Spectral gap of a quantum graph with 14 vertices and 21 wires

The wires are BD, CE, EF, EH, FG, GH, HI, IL of length 1; AB, AC, BF, DF, EG, IJ, JK, KL of length 2; AM, CF, DN, GJ, IK of length 4. The Hamiltonian is −d²/dx², with ψ continuous and outgoing slopes that add up to zero at each vertex, so λ₁ = 0. Bound the gap λ₂. Then enclose the next levels.

Bounds are rounded outwards (lower ones down, upper ones up). Percentages and ratios come from the printed bounds.

Cutting AM or DN disconnects the graph, so rearrangement compares it only with an interval of the same length 44 (Nicaise): λ₂ ≥ π²/1936 ≥ 0.00509.

From above, take ψ linear on each wire, with A = 5, B = 4, C = 2, D = 4, E = 0, F = 1, G = −1, H = −2, I = −5, J = −6, K = −7, L = −6, M = 8, N = 7.

wire | ℓ | ∫ψ′² | ∫ψ | ∫ψ²
AB | 2 | 1/2 | 9 | 122/3
AC | 2 | 9/2 | 7 | 26
AM | 4 | 9/4 | 26 | 172
BD | 1 | 0 | 4 | 16
BF | 2 | 9/2 | 5 | 14
CE | 1 | 4 | 1 | 4/3
CF | 4 | 1/4 | 6 | 28/3
DF | 2 | 9/2 | 5 | 14
DN | 4 | 9/4 | 22 | 124
EF | 1 | 1 | 1/2 | 1/3
EG | 2 | 1/2 | −1 | 2/3
EH | 1 | 4 | −1 | 4/3
FG | 1 | 4 | 0 | 1/3
GH | 1 | 1 | −3/2 | 7/3
GJ | 4 | 25/4 | −14 | 172/3
HI | 1 | 9 | −7/2 | 13
IJ | 2 | 1/2 | −11 | 182/3
IK | 4 | 1 | −24 | 436/3
IL | 1 | 1 | −11/2 | 91/3
JK | 2 | 1/2 | −13 | 254/3
KL | 2 | 1/2 | −13 | 254/3
all | 44 | 52 | −2 | 2695/3

With its mean removed, λ₂ ≤ 52/(2695/3 − (−2)²/44) = 858/14821 ≤ 0.05790.

On all such functions, ∫ψ′² − 0.057∫ψ² has the diagonal (1.098, 1.905, 1.617, 1.617, 3.405, 3.06, 2.598, 2.943, 2.598, 1.098, 1.098, 1.443, 0.174, 0.174) and the off-diagonals −1.0095 for ℓ = 1, −0.519 for ℓ = 2 and −0.288 for ℓ = 4. Of its pivots 1.10, 1.66, 1.34, 0.986, 2.63, 1.29, 1.22, −0.137, 10.0, 1.63, 0.967, 1.07, 0.043, 0.0069, one is negative, so these functions' gap exceeds 0.057. The rest of a general ψ vanishes at the vertices, adds its energy without a cross term, and costs at least π²/16. By Cauchy–Schwarz, 1/λ₂ ≤ 1/0.057 + 16/π², so λ₂ ≥ 0.05217. Dividing the wires into equal elements, the same two arguments give:

length | nodes | lower | upper | width/upper | time
1 | 37 | 0.05452 | 0.05484 | 0.58% | 3 ms
1/2 | 81 | 0.054569 | 0.054646 | 0.14% | 5 ms
1/4 | 169 | 0.054580 | 0.054599 | 0.035% | 20 ms
1/8 | 345 | 0.0545825 | 0.0545873 | 0.0088% | 0.1 s

On a wire of length ℓ, a solution of energy k² is fixed by its end values, which allows an exact count. The number of levels below k² is Σ⌊kℓ/π⌋ plus the number of negative Gaussian pivots of the vertex matrix with diagonal Σ cot kℓ and off-diagonals −1/sin kℓ.

Here every kℓ is below π, so only the pivots count.

k | pivots, A to N | count
0.23363 | 4.70, 7.12, 5.72, 4.23, 11.3, 5.56, 5.27, −0.413, 56.3, 7.23, 4.19, 4.69, 0.171, 3.8×10⁻⁵ | 1
0.23364 | 4.70, 7.12, 5.72, 4.23, 11.3, 5.56, 5.27, −0.415, 56.1, 7.23, 4.19, 4.69, 0.171, −0.00040 | 2

The count alone gives 0.0545829 ≤ λ₂ ≤ 0.0545877, and its lower bound is 11 times the first one. The elements' best upper bound is sharper, so in all 0.0545829 ≤ λ₂ ≤ 0.0545873.

The same count encloses the next levels, here beside Friedlander's lower bound (nπ/88)² and the levels ((n − 1)π/44)² of an interval, which are no bound in general.

n | Friedlander | interval | lower | upper
3 | 0.0114 | 0.0204 | 0.09641 | 0.09642
4 | 0.0203 | 0.0459 | 0.1608 | 0.1609
5 | 0.0318 | 0.0816 | 0.3379 | 0.3380
6 | 0.0458 | 0.127 | 0.4296 | 0.4297
7 | 0.0624 | 0.184 | 0.5067 | 0.5068
8 | 0.0815 | 0.250 | 0.6052 | 0.6053
9 | 0.103 | 0.326 | 0.7688 | 0.7689
10 | 0.127 | 0.413 | 0.8256 | 0.8257
11 | 0.154 | 0.510 | 1.018 | 1.019
12 | 0.183 | 0.617 | 1.052 | 1.053